A spin-3 Bose gas with collision energies 8, 0, 5, 3: bounds for all particle numbers

N bosons of spin f = 3 share one spatial mode, so each has 7 states. With n_F the number of pairs of total spin F = 0, 2, 4, 6,
H = 8 n₀ + 5 n₄ + 3 n₆.
Bound the ground-state energy E_N for every N, and the energy per pair e = lim 2E_N/N².

Bounds are rounded outwards (lower ones down, upper ones up). Gaps and percentages come from the printed numbers.

The energy per pair is linear in the fractions x_F of pairs with each F, and any condensate bounds it from above. In one Zeeman state the x_F are squared Clebsch–Gordan coefficients, and the energies are about 3 for |3⟩, 3.909 for |2⟩, 2.662 for |1⟩ and 3.610 for |0⟩. The lowest has x = (0, 2/7, 20/77, 5/11). Among all superpositions of two Zeeman states, the following have the two lowest interior minima. The state √p |3⟩ + √(1 − p) |−2⟩ has 3 p² + (43/11) (1 − p)² + (307/77) p(1 − p), which is 7355/2772 ≤ 2.654 at p = 59/90. The state √p |2⟩ + √(1 − p) |0⟩ has (43/11) p² + (278/77) (1 − p)² + (254/77) p(1 − p), which is 67549/25025 ≤ 2.700 at p = 151/325. A search over all 7 amplitudes finds nothing below the best of these, so e ≤ 2.654, with x ≈ (0, 0.269, 0.230, 0.501).

For k = 1, …, 6, the rank-k multipole's square, N + 2 Σ R_k(F) n_F with the 6j symbol R_k(F) = 7{3 3 F; 3 3 k}, isn't negative. So G_k = Σ R_k(F) x_F ≥ −1/(N − 1), which tends to 0. Minimizing over the x_F under such conditions bounds e from below. Start from e ≥ 0 at x₂ = 1, and each time impose the violated one that gains most.
1. G₄ = (198 x₀ − 99 x₂ + 97 x₄ + 9 x₆)/198 is −0.5 there. Imposing G₄ ≥ 0 gives e ≥ 2.525, at x₂ = 97/196 and x₄ = 99/196. In its place, G₁ (which was −0.75) would give 1.500.
2. G₁ = (−12 x₀ − 9 x₂ − 2 x₄ + 9 x₆)/12 is −0.455 there. Imposing G₁ ≥ 0 gives e ≥ 2.620, at x₂ = 9/28, x₄ = 45/154 and x₆ = 17/44. In its place, G₂ (which was −0.096) would give 2.546.
All 6 now hold. As Σ x_F = 1,
8 x₀ + 5 x₄ + 3 x₆ = 807/308 + (69/14) G₄ + (16/77) G₁ + (29/44) x₀,
so for every N, (807/308) N(N − 1) − (113/22) N ≤ 2E_N ≤ (7355/2772) N(N − 1).

Unrounded, the best condensate has G₁ ≈ 0.14, G₂ ≈ 0.18, G₃ ≈ 0.17, G₄ ≈ 0.0010, G₅ ≈ 0.18, G₆ ≈ 0.12. With its energy rounded up to 2.654, the excess of 0.034 over 2.62 comes from the certificate's terms (multiplier times value in the unrounded state), led by (16/77)·0.136 for G₁ (83%) and (69/14)·0.000998 for G₄ (14%). The other 3% is rounding.

Any q of the bosons have at least the q-particle ground energy, so that energy per pair also bounds e. It can be taken for the plain H, or after subtracting the best multiples of the G_k.
q | levels | e ≥, plain | e ≥, with G_k | gap | time
2 | 4 | 0.000 | 2.620 | 5.4% | <1 ms
3 | 8 | 1.287 | 2.620 | 5.4% | 40 ms
4 | 18 | 1.738 | 2.620 | 5.4% | 90 ms
6 | 58 | 2.099 | 2.620 | 5.4% | 0.1 s
8 | 151 | 2.261 | 2.620 | 5.4% | 0.1 s
12 | 676 | 2.404 | 2.620 | 5.4% | 0.7 s
Gaps are shares of 23/7 − 2.654, the gain over the mean pair energy. So 2.620 ≤ e ≤ 2.654. With the energy capped at that upper bound, the linear program proves that the optimal condensate has x₀ ≤ 0.052 and a spin per boson, √(12 G₁), of at most 1.40.

At finite N, the bounds on E_N are:
N | ≥ (same certificate) | ≥ (linear program at this N) | ≤ (diagonalization) | ≤ (condensate)
8 | 52.8 | 52.8 | 63.4 | 74.3
9 | 71.2 | 71.2 | 83.0 | 95.6
12 | 142.1 | 142.1 | 158.7 | 175.2
16 | 273.3 | 273.3 | 297.0 | 318.4
24 | 661.5 | 661.5 | 701.6 | 732.4